Lower bounds from spin-reflection positivity for a 16-site piece of the square lattice in the attractive Hubbard model

The sites, with one orbital each, lie on a square grid:

 1   2   3   4   5   6
 7   8   9  10  11  12
    13  14  15
            16

The 22 nearest-neighbour bonds are 1–2–3–4–5–6, 7–8–9–10–11–12, 13–14–15–16, 1–7, 2–8, 3–9, 4–10, 5–11, 6–12, 8–13, 9–14 and 10–15. The Hamiltonian is H = −Σ tᵢⱼhᵢⱼ + U Σ nᵢ↑nᵢ↓, where hᵢⱼ = Σσ (c†ᵢσ cⱼσ + h.c.) hops along a bond. The hopping tᵢⱼ is −0.3 on the diagonals 1–8, 2–7, 2–9, 3–8, 3–10, 4–9, 4–11, 5–10, 5–12, 6–11, 7–13, 8–14, 9–13, 9–15, 10–14, 11–15 and 14–16, and 1 on the other bonds, with U = −8.

E(N) is the lowest energy of this finite lattice model with N electrons. We certify E(4) and its even neighbours.

Bounds are rounded outwards (lower ones down, upper ones up), unless marked ≈. Differences and percentages come from the printed numbers, and errors marked < are rounded up.

Every multiplet of 4 electrons has a state with two of each spin. Its amplitudes form a 120×120 matrix W, indexed by the up and down occupations a and b. H acts as L(W) = TW + WT + D∘W, where T is the one-body operator for two spinless fermions, ∘ multiplies entries and D(a, b) = −8a·b. So D is minus a Gram matrix.

Replacing a Hermitian W by |W| can't raise that term and changes no other, so some lowest state has W₀ ⪰ 0 (Lieb). If W ≻ 0 and L(W) ⪰ eW, then E(4) tr(W₀W) = tr(W₀L(W)) ≥ e tr(W₀W). This matrix form of Barta's bound needs only 120×120 factorizations for 14,400 amplitudes. The one-electron levels are −2.370, −1.949, −1.751, −1.390, −1.198, −1.079, −0.679, −0.518, −0.401, 0.068, 0.367, 0.865, 1.456, 2.005, 2.773 and 3.800. W = 1 has L(W) = 2T − 16, so the lowest two give e ≈ 2×(−4.319) − 16 = −24.638. The best determinant found gives −17.83134 and a converged Lanczos vector −18.47977. Errors below are measured from the latter, as shares of the correlation energy between the two, 0.64843.

The matrix exp(−βT) is a number-projected BCS state, and multiplying its entries by exp(−gD), a Gutzwiller factor, keeps it positive. With tr W² = 1 and δ = 10⁻⁷ added to the diagonal, the largest e and the Rayleigh quotient bracket E(4) (a dash is below −100):

β | g = 0 | g = 0.05 | g = 0.1 | g = 0.2 | g = 0.3
0.1 | [−21.8, −17.56] | [−22.6, −17.1] | [−23.2, −16.8] | [−24.0, −16.4] | [−24.4, −16.1]
0.2 | [−20.1, −18.11] | [−21.0, −17.83] | [−22.0, −17.4] | [−23.3, −16.7] | [−24.1, −16.3]
0.3 | [−37, −18.05] | [−19.7, −18.13] | [−20.9, −17.79] | [−22.7, −16.9] | [−23.8, −16.4]
0.5 | [–, −17.2] | [−24.5, −18.16] | [−19.39, −18.17] | [−21.7, −17.3] | [−23.2, −16.6]
1 | [–, −15.1] | [−36, −17.1] | [−22.2, −18.09] | [−20.2, −17.76] | [−22.1, −16.9]
2 | [–, −12.9] | [−44, −15.3] | [−27.5, −17.0] | [−21.9, −17.79] | [−21.6, −17.1]

The best lower bound here, at β = 0.5 and g = 0.1, errs by 140%, and the best upper bound, at the same point, by 48%. Lanczos vectors grown from W = 1 needn't be positive, so δ is tuned for their lower bounds.

steps | least eigenvalue of W | δ | E(4) ≥ | error | E(4) ≤ | error
4 | 0.01 | 0.03 | −19.53 | 162% | −18.209 | 42%
8 | −0.02 | 0.03 | −20.48 | 308% | −18.413 | 10%
12 | −0.003 | 0.03 | −20.37 | 292% | −18.464 | 2.4%
16 | 0.002 | 0.003 | −19.35 | 134% | −18.4765 | 0.50%
24 | 0.002 | 0.001 | −18.80 | 49% | −18.47947 | 0.046%
32 | 0.002 | 3×10⁻⁴ | −18.553 | 11% | −18.47974 | 0.0046%
48 | 0.002 | 10⁻⁵ | −18.4843 | 0.70% | −18.47977 | <0.002%

After 133 Lanczos steps, W's eigenvalues begin 0.445, 0.301, 0.270, 0.240 and 0.237. With δ = 10⁻⁹ it proves −18.47978 ≤ E(4) ≤ −18.47977, in 0.1 s. Other sectors go the same way.

N | size of W | free electrons | E(N) ≥ | E(N) ≤ | E(N) − E(N − 2)
2 | 16 | −4.740 | −9.3245 | −9.3244 | –
4 | 120 | −8.638 | −18.4798 | −18.4797 | [−9.1554, −9.1552]
6 | 560 | −12.140 | −27.4981 | −27.4980 | [−9.0184, −9.0182]

So at N = 4 the next pair costs 0.1368 to 0.1372 more than the last, against 0.396 for free electrons.